Pair creation of bosons on a graph of six sites and six bonds

The a are boson annihilation operators. Enclose the lowest eigenvalue E₀ of
  (a) H = 4a₁†a₁ + 4a₂†a₂ + 4a₃†a₃ + 4a₄†a₄ + 4a₅†a₅ + 4a₆†a₆ + (a₁a₂ + a₂a₃ + a₂a₄ + a₂a₅ + a₄a₅ + a₅a₆ + h.c.)
  (b) H = 11a₁†a₁ + 11a₂†a₂ + 11a₃†a₃ + 11a₄†a₄ + 11a₅†a₅ + 11a₆†a₆ + (3a₁a₂ + 3a₂a₃ + 3a₂a₄ + 3a₂a₅ + 3a₄a₅ + 3a₅a₆ + h.c.)
  (c) H = 7a₁†a₁ + 7a₂†a₂ + 7a₃†a₃ + 7a₄†a₄ + 7a₅†a₅ + 7a₆†a₆ − (2a₁a₂ + 2a₂a₃ + 2a₂a₄ + 2a₂a₅ + 2a₄a₅ + 2a₅a₆ + h.c.)

Bounds are rounded outwards (lower ones down, upper ones up). Percentages come from the rounded numbers as printed.

(a) Write |A|² for A†A, and share each pair term between the squares of its two sites:
  |6a₁ + a₂†|² = 1 + 36a₁†a₁ + a₂†a₂ + (6a₁a₂ + h.c.)
  |a₁† + 6a₂ + a₃† + a₄† + a₅†|² = 4 + a₁†a₁ + 36a₂†a₂ + a₃†a₃ + a₄†a₄ + a₅†a₅ + (6a₁a₂ + a₃†a₁ + a₄†a₁ + a₅†a₁ + 6a₂a₃ + 6a₂a₄ + 6a₂a₅ + a₄†a₃ + a₅†a₃ + a₅†a₄ + h.c.)
  |a₂† + 6a₃|² = 1 + a₂†a₂ + 36a₃†a₃ + (6a₂a₃ + h.c.)
  |a₂† + 6a₄ + a₅†|² = 2 + a₂†a₂ + 36a₄†a₄ + a₅†a₅ + (6a₂a₄ + a₅†a₂ + 6a₄a₅ + h.c.)
  |a₂† + a₄† + 6a₅ + a₆†|² = 3 + a₂†a₂ + a₄†a₄ + 36a₅†a₅ + a₆†a₆ + (a₄†a₂ + 6a₂a₅ + a₆†a₂ + 6a₄a₅ + a₆†a₄ + 6a₅a₆ + h.c.)
  |a₅† + 6a₆|² = 1 + a₅†a₅ + 36a₆†a₆ + (6a₅a₆ + h.c.)
Subtracting these from H with weights 1/12, 1/12, 1/12, 1/12, 1/12, 1/12 leaves R, where
  12R = −12 + 11a₁†a₁ + 8a₂†a₂ + 11a₃†a₃ + 10a₄†a₄ + 9a₅†a₅ + 11a₆†a₆ − (a₃†a₁ + a₄†a₁ + a₅†a₁ + a₄†a₂ + a₅†a₂ + a₆†a₂ + a₄†a₃ + a₅†a₃ + a₅†a₄ + a₆†a₄ + h.c.).
Its quadratic part is diagonally dominant, hence nonnegative, so E₀ ≥ −1.

For an upper bound, take (9 − a₁†a₂† − a₂†a₃† − a₂†a₄† − a₂†a₅† − a₄†a₅† − a₅†a₆†)|0⟩. With amplitudes v₀ and vᵢⱼ, pair couplings g and frequencies ω, the energy is 2v₀Σ gᵢⱼvᵢⱼ + Σ (ωᵢ + ωⱼ)vᵢⱼ² over the squared norm. So ⟨H⟩ = [18·(−6) + 8 + 8 + 8 + 8 + 8 + 8]/87 = −20/29 ≤ −0.6896.

Hence −1 ≤ E₀ ≤ −0.6896, a gap of 45% of the trial energy's depth below the vacuum (at 0). Numerically (uncertified) E₀ ≈ −0.8112, so the lower bound has 61% of the slack.

(b) Take
  |20a₁ + 3a₂†|² = 9 + 400a₁†a₁ + 9a₂†a₂ + (60a₁a₂ + h.c.)
  |a₁† + 6a₂ + a₃† + a₄† + a₅†|² = 4 + a₁†a₁ + 36a₂†a₂ + a₃†a₃ + a₄†a₄ + a₅†a₅ + (6a₁a₂ + a₃†a₁ + a₄†a₁ + a₅†a₁ + 6a₂a₃ + 6a₂a₄ + 6a₂a₅ + a₄†a₃ + a₅†a₃ + a₅†a₄ + h.c.)
  |3a₂† + 20a₃|² = 9 + 9a₂†a₂ + 400a₃†a₃ + (60a₂a₃ + h.c.)
  |a₂† + 6a₄ + a₅†|² = 2 + a₂†a₂ + 36a₄†a₄ + a₅†a₅ + (6a₂a₄ + a₅†a₂ + 6a₄a₅ + h.c.)
  |a₂† + a₄† + 6a₅ + a₆†|² = 3 + a₂†a₂ + a₄†a₄ + 36a₅†a₅ + a₆†a₆ + (a₄†a₂ + 6a₂a₅ + a₆†a₂ + 6a₄a₅ + a₆†a₄ + 6a₅a₆ + h.c.)
  |3a₅† + 20a₆|² = 9 + 9a₅†a₅ + 400a₆†a₆ + (60a₅a₆ + h.c.)
Subtracting these from H with weights 1/40, 1/4, 1/40, 1/4, 1/4, 1/40 leaves R, where
  40R = −117 + 30a₁†a₁ + 42a₂†a₂ + 30a₃†a₃ + 60a₄†a₄ + 51a₅†a₅ + 30a₆†a₆ − (10a₃†a₁ + 10a₄†a₁ + 10a₅†a₁ + 10a₄†a₂ + 10a₅†a₂ + 10a₆†a₂ + 10a₄†a₃ + 10a₅†a₃ + 10a₅†a₄ + 10a₆†a₄ + h.c.).
Its quadratic part is diagonally dominant, hence nonnegative, so E₀ ≥ −2.925.

For an upper bound, take (8 − a₁†a₂† − a₂†a₃† − a₂†a₄† − a₂†a₅† − a₄†a₅† − a₅†a₆†)|0⟩. So ⟨H⟩ = [16·(−18) + 22 + 22 + 22 + 22 + 22 + 22]/70 = −78/35 ≤ −2.2285.

Hence −2.925 ≤ E₀ ≤ −2.2285, a gap of 31% of the trial energy's depth below the vacuum (at 0). Numerically E₀ ≈ −2.7034, so the upper bound has 68% of the slack.

(c) Take
  |6a₁ − a₂†|² = 1 + 36a₁†a₁ + a₂†a₂ − (6a₁a₂ + h.c.)
  |−a₁† + 6a₂ − a₃† − a₄† − a₅†|² = 4 + a₁†a₁ + 36a₂†a₂ + a₃†a₃ + a₄†a₄ + a₅†a₅ − (6a₁a₂ − a₃†a₁ − a₄†a₁ − a₅†a₁ + 6a₂a₃ + 6a₂a₄ + 6a₂a₅ − a₄†a₃ − a₅†a₃ − a₅†a₄ + h.c.)
  |−a₂† + 6a₃|² = 1 + a₂†a₂ + 36a₃†a₃ − (6a₂a₃ + h.c.)
  |−a₂† + 6a₄ − a₅†|² = 2 + a₂†a₂ + 36a₄†a₄ + a₅†a₅ − (6a₂a₄ − a₅†a₂ + 6a₄a₅ + h.c.)
  |−a₂† − a₄† + 6a₅ − a₆†|² = 3 + a₂†a₂ + a₄†a₄ + 36a₅†a₅ + a₆†a₆ + (a₄†a₂ − 6a₂a₅ + a₆†a₂ − 6a₄a₅ + a₆†a₄ − 6a₅a₆ + h.c.)
  |−a₅† + 6a₆|² = 1 + a₅†a₅ + 36a₆†a₆ − (6a₅a₆ + h.c.)
Subtracting these from H with weights 1/6, 1/6, 1/6, 1/6, 1/6, 1/6 leaves R, where
  6R = −12 + 5a₁†a₁ + 2a₂†a₂ + 5a₃†a₃ + 4a₄†a₄ + 3a₅†a₅ + 5a₆†a₆ − (a₃†a₁ + a₄†a₁ + a₅†a₁ + a₄†a₂ + a₅†a₂ + a₆†a₂ + a₄†a₃ + a₅†a₃ + a₅†a₄ + a₆†a₄ + h.c.).
The quadratic part of 6R is (1/5)|−a₂ − a₄ + 5a₆|² + (1/45)|9a₂ − 6a₄ − 5a₅|² + (1/5)|5a₁ − a₃ − a₄ − a₅|² + (3/10)|4a₃ − a₄ − a₅|² + (1/90)|15a₄ − 13a₅|² + (1/15)|a₅|², so E₀ ≥ −2.

For an upper bound, take (8 + a₁†a₂† + a₂†a₃† + a₂†a₄† + a₂†a₅† + a₄†a₅† + a₅†a₆†)|0⟩. So ⟨H⟩ = [16·(−12) + 14 + 14 + 14 + 14 + 14 + 14]/70 = −54/35 ≤ −1.5428.

Hence −2 ≤ E₀ ≤ −1.5428, a gap of 30% of the trial energy's depth below the vacuum (at 0). Numerically E₀ ≈ −1.9106, so the upper bound has 80% of the slack.